Five quantum particles joined as a network of 7 bonds: bounds from springs

Five distinguishable particles of mass 1 move in the three-dimensional continuum at zero total momentum. They are bonded along 12, 15, 23, 24, 25, 34, 45, and H = Σpᵢ²/2mᵢ + Σ_bonds v(r), with ħ = 1. Bound the ground-state energy E for v = ln r and v = r.

Bounds are rounded outwards (lower ones down, upper ones up), and the constants in their formulas in the safe direction. Percentages come from the printed numbers.

If the kinetic energy is at least Σap², with each p conjugate to its bond, then E is at least the sum of the lowest levels e(a) of ap² + v. The naive split divides each particle's 1/2m equally among its bonds. Any springs kr²/2 on the bonds give a split that wastes nothing: if their ground state has ⟨r²⟩ = (3/2)D on a bond, then a = kD²/2 and p = Σₗ⟨rₗ·r⟩pₗ/⟨r²⟩ (optimized Hall–Post). In the tables D, a and e are rounded down in turn, and sums count each bond of a row. For k = 1 the normal modes' z = ω² solve (z − 3)(z − 5)(z² − 6z + 7) = 0, and are 1.59, 3, 4.41, 5, so Σω = ΣD ≈ 7.33.
bonds | naive a | D | a
12, 23 | 1/4 + 1/8 = 3/8 | 1.077111 | 0.580084
15, 34 | 1/4 + 1/6 = 5/12 | 1.099904 | 0.604894
24, 25 | 1/8 + 1/6 = 7/24 | 0.964631 | 0.465256
45 | 1/6 + 1/6 = 1/3 | 1.045107 | 0.546124

For v = ln r, scaling gives e(a) ≥ 1.04433 + (ln a)/2. The best springs obey k ∝ 1/D, solved by iteration (0.04 s) and rounded.
bond | naive e | e at k = 1 | tuned k | D | a | e
12 (×2) | 0.5539 | 0.7720 | 0.86 | 1.15162 | 0.57027 | 0.7635
15 (×2) | 0.6065 | 0.7929 | 0.84 | 1.18184 | 0.58663 | 0.7776
24 (×2) | 0.4282 | 0.6617 | 1 | 0.99338 | 0.49340 | 0.6911
45 | 0.4950 | 0.7418 | 0.91 | 1.08711 | 0.53772 | 0.7341
Summing over bonds gives E ≥ 3.6722 (naive), 5.1950 (k = 1) and 5.1985 (tuned k). Parabolas α + 0.452 kr²/2 that touch v lie above it, so envelope theory gives Σα + (3/2)Σω ≤ −0.3484 + 10.4136 × √0.452, and E ≤ 6.6528. A Gaussian with variances sD has ⟨H⟩ ≤ 2.6034/s + 3.5 ln s + 2.8972, so E ≤ 5.3614 at s = 0.744. Write it as exp(−ρ²/4s). Any function of this hyperradius ρ sees at most −0.86780∇² + 7 ln ρ − 5.5002 in 12 dimensions, the operator that reproduces those terms, so E ≤ 5.3139. A sum of 50 Gaussians reaches 5.2620 (7.8 s).
Thus 5.1985 ≤ E ≤ 5.2620. Relative to ⟨T⟩ = 3.5, the three splits fall short by 45%, 1.9% and 1.8%, and the envelope misses by 40%. Tuning the springs closes 5% of the gap left at k = 1.

For v = r, scaling gives e(a) ≥ 2.3381 a^(1/3). The best springs obey k ∝ 1/√D, solved by iteration (0.04 s) and rounded.
bond | naive e | e at k = 1 | tuned k | D | a | e
12 (×2) | 1.686 | 1.94996 | 0.94 | 1.107206 | 0.576175 | 1.94557
15 (×2) | 1.746 | 1.97737 | 0.93 | 1.133301 | 0.597232 | 1.96899
24 (×2) | 1.550 | 1.81173 | 1 | 0.976832 | 0.477100 | 1.82697
45 | 1.621 | 1.91114 | 0.96 | 1.063028 | 0.542413 | 1.90680
Summing over bonds gives E ≥ 11.585 (naive), 13.38926 (k = 1) and 13.38986 (tuned k). Parabolas α + 0.774 kr²/2 that touch v lie above it, so envelope theory gives Σα + (3/2)Σω ≤ 4.729 + 10.746 × √0.774, and E ≤ 14.184. A Gaussian with variances sD has ⟨H⟩ ≤ 2.6864/s + 11.556 √s, so E ≤ 13.429 at s = 0.6. Functions of its hyperradius see at most −0.89547∇² + 3.4061 ρ in 12 dimensions, so E ≤ 13.417. A sum of 50 Gaussians reaches 13.404 (7.6 s).
Thus 13.38986 ≤ E ≤ 13.404. Relative to the best upper bound, the three splits fall short by 14%, 0.11% and 0.11%, and the envelope misses by 5.8%. Tuning the springs closes 4% of the gap left at k = 1.